Frustrating spins 2 on a centred triangle

All 4 sites have spin s = 2. H = Σ J Sᵢ·Sⱼ over 6 bonds:
J = 3 on 1–4
J = 1 on 2–4, 3–4
J = x on 1–2, 1–3, 2–3
As x rises from 0, bound the first point x* at which the ground state's total spin changes.

Bounds are rounded outwards (lower ones down, upper ones up), and the intercepts and slopes of the states' lines are rounded up. Percentages come from the printed bounds.

Write H = A + xB. For x ≤ 0, Lieb–Mattis applies to the sublattices {1,2,3} and {4}, of spins 3×2 = 6 and 2, so S = 4. Let E be the lowest energy with S = 4, and F that of the other 8 sectors. Certified diagonalization (<0.1 s) gives, at x = 0:
S | multiplets | energy ≥ | slope ⟨B⟩ ≤
0 | 5 | −18.001 | −5.999
1 | 12 | −19.158 | −3.308
2 | 16 | −20.694 | 0.594
3 | 17 | −22.375 | 5.542
4 | 15 | −24.135 | 11.513
5 | 10 | −16.512 | 11.072
6 | 6 | −6.830 | 10.935
7 | 3 | 5.255 | 11.264
The one sector left out has energy ≥ 19.999.

Split B into solvable pieces, with S(…) summing spins:
  0.5 S(1,2,3)² ≥ 0
Subtract the squares' s(s+1) terms, 1.5×6 = 9. So B ≥ −9. By Weyl, F ≥ −22.375 − 9x while E's state at x = 0 gives E ≤ −24.134 + 11.513x, so x* ≥ 1.759/20.513 ≥ 0.0857.

E and F are concave, so they lie above their chords and below their states' lines ⟨A⟩ + x⟨B⟩. The spin holds while one of E's lines is under F's chords, and has changed once one of F's lines is under E's chords. A coarse scan first finds the spin changed at x = 0.5, so start there.
x = 0.5: E ≥ −18.501 with line −23.941 + 10.881x, and F ≥ −21.001 (S = 0) with line −17.999 − 5.999x.
  −24.134 + 11.513x minus F's chord is −1.759 at 0 and 2.6235 at 0.5, so x* ≥ 0.5×1.759/4.3825 ≥ 0.20.
  S = 3's line from x = 0, −22.374 + 5.542x, minus E's chord is 1.761 at 0 and −1.102 at 0.5, so x* ≤ 0.5×1.761/2.863 ≤ 0.31.
x = 0.25: E ≥ −21.281 with line −24.105 + 11.302x, and F ≥ −21.012 (S = 3) with line −22.347 + 5.346x.
  [0, 0.25] is safe: at worst, at 0.25, −21.279 < −21.012.
  −24.105 + 11.302x minus F's chord is −0.2675 at 0.25 and 2.547 at 0.5, so x* ≥ 0.25 + 0.25×0.2675/2.8145 ≥ 0.273.
  −22.347 + 5.346x minus E's chord is 0.2705 at 0.25 and −1.173 at 0.5, so x* ≤ 0.25 + 0.25×0.2705/1.4435 ≤ 0.297.
x = 0.31: E ≥ −20.6045 with line −24.0849 + 11.2275x, and F ≥ −20.693 (S = 3) with line −22.3287 + 5.277x.
  −24.0849 + 11.2275x minus F's chord is −0.266025 at 0.25 and 0.088625 at 0.31, so x* ≥ 0.25 + 0.06×0.266025/0.35465 ≥ 0.2950.
  −22.3287 + 5.277x minus E's chord is 0.27155 at 0.25 and −0.08833 at 0.31, so x* ≤ 0.25 + 0.06×0.27155/0.35988 ≤ 0.2953.

So 0.2950 ≤ x* ≤ 0.2953. The width is 0.10% of the lower end, and Weyl's bound reached 29% of that end. To first order in x, S = 3 would cross at (−22.375 + 24.135)/(11.513 − 5.542) ≈ 0.295. Classical spins start to cant near 0.333. Further diagonalization finds a ground state with S = 3 at x = 0.296; S = 0 at x = 0.5, 1, 1.5 and 2; S = 1 at x = 3 and 5; S = 2 at x = 10.